¹⁰B in the p3/2–p1/2 shell model with a quadrupole force

¹⁰B is modelled as three protons and three neutrons outside an inert ⁴He core, in the finite basis of the orbits 0p3/2 and 0p1/2 at ε = 0 and 3 MeV. They interact only through the force −1.5 MeV·(r₁r₂/b²)² P₂(cos θ₁₂) between distinct nucleons, for oscillator orbitals of length b. Bound the ground-state energy E, the lowest of 84 levels.

After allowing for any numerical error, bounds are rounded outwards (lower ones down, upper ones up). Gaps come from the printed numbers.

Diagonal elements of the interaction V, in MeV:
p3/2–p3/2, J = 0…3: −1.88, −0.38, 1.13, −0.38
p3/2–p1/2, J = 1, 2: −1.88, −0.38 (T = 0) and 1.88, 0.38 (T = 1)
p1/2–p1/2, J = 0, 1: 0, 0
Between J = 0 pairs in p3/2, p1/2, V ≈ [−1.88, −2.65; −2.65, 0].

Average over all determinants of protons (p3/2)³, neutrons (p3/2)³. Pair counts times means of the unrounded V, isospin 0 then 1, are 5.625·(−0.375) + 9.375·0.625 for p3/2–p3/2. With Σε = 0, this centroid, which E can't exceed, is about 3.75.

H is the sum over 15 pairs of V + (ε₁ + ε₂)/5, whose lowest eigenvalues, with their (J, T), are at least −3.403 (0, 1), −3.370 (1, 0), −0.376 (3, 0) and −0.014 (2, 1). So E ≥ 15·(−3.403) ≥ −51.05. By Yang's bound one pair state holds at most 6·8/(2·12) = 2 pairs, so filling the multiplets gives E ≥ 6·(−3.403) + 6·(−3.370) + 3·(−0.376) ≥ −41.77.

Minimizing ⟨H⟩ over two-body density matrices that obey necessary conditions gives a lower bound. Coupled to good angular momentum, the matrix has 15 entries. D, Q and G require ⟨O†O⟩ ≥ 0 for O = aa, a†a† and a†a, and T1 and T2 require ⟨O†O + OO†⟩ ≥ 0 for a†a†a† and a†a†a, in blocks labelled by the rank and isospin of O. Where a row's optimum clearly violates a block not yet imposed, one is named.
conditions | blocks, largest size | E ≥ | gap | violated eigenvalue | time
D | 6, 3 | −51.04 | 752% | G(1, 0): −2.3 | 20 ms
DQ | 12, 3 | −50.26 | 740% | G(1, 0): −2.0 | 20 ms
DG | 14, 4 | −7.73 | 79% | T1(3/2, 3/2): −0.11 | 30 ms
DQG | 20, 4 | −7.73 | 79% | T1(3/2, 3/2): −0.11 | 30 ms
+T1 | 27, 5 | −4.08 | 22% | T2(1/2, 1/2): −0.023 | 40 ms
+T2 | 36, 17 | −3.92 | 19% | – | 90 ms
From above, Hartree–Fock (90 ms) gives 1.50 and diagonalization (84 states, 20 ms) gives −2.68. So −3.92 ≤ E ≤ −2.68 MeV, with the lower bound from the +T2 row, whose own certificate isn't printed. Gaps to that upper bound are shares of 6.43 MeV, the trial state's gain below the centroid.

In the trial state, the DQG certificate's squares make up its gap of 5.05 MeV (G 100%). Of its 8 G blocks, these matter most. Listed, from unrounded values, are the lowest eigenvalue at the DQ optimum, the MeV lost if the block is dropped, its squares' value in the trial state, and the main transitions in its leading square.
block | eigenvalue | loss | value | transitions
(1, 0) | −2.00 | 9.5 | 0.10 | 40% p3/2→p3/2, 27% p1/2→p1/2, 25% p1/2→p3/2
(0, 1) | −0.19 | 8.8 | 2.33 | 63% p3/2→p3/2, 37% p1/2→p1/2
(1, 1) | −0.33 | 3.0 | 2.54 | 47% p1/2→p3/2, 35% p3/2→p3/2, 14% p3/2→p1/2
(2, 0) | −0.48 | 0.21 | 0.06 | 68% p1/2→p3/2, 32% p3/2→p1/2

The orbits' occupations (uncertified), and the number of pairs in the fullest J = 0 isotriplet, with I the total spin:
optimum | p3/2 | p1/2 | pairs | ⟨I²⟩
DQ | 4.00 | 2.00 | 8.15 | −52.3
DQG | 4.88 | 1.12 | 2.94 | 0.0
+T1 | 5.33 | 0.67 | 2.32 | 0.7
+T2 | 5.33 | 0.67 | 2.15 | 0.7
Hartree–Fock | 5.43 | 0.57 | 1.43 | 5.1
diagonalization | 5.17 | 0.83 | 2.37 | 0

Neighbouring nuclei, with the same H, have these two lower bounds and upper bound:
nucleus | DQG | +T2, proton number fixed exactly | E ≤
⁸B | −6.60 | −2.11 | −1.26
⁹B | −9.03 | −6.41 | −5.04
¹⁰B | −7.73 | −3.74 | −2.68
¹¹B | −3.42 | −0.83 | 0.81
¹²B | 4.66 | 9.16 | 9.79
For ¹⁰B itself, fixing the proton number sharpens the result to E ≥ −3.74 MeV. Removing a neutron from ¹⁰B changes E by −3.73 to −1.30 MeV. E(⁹B) + E(¹¹B) − 2E(¹⁰B) is between −1.88 and 3.25, which leaves its sign open.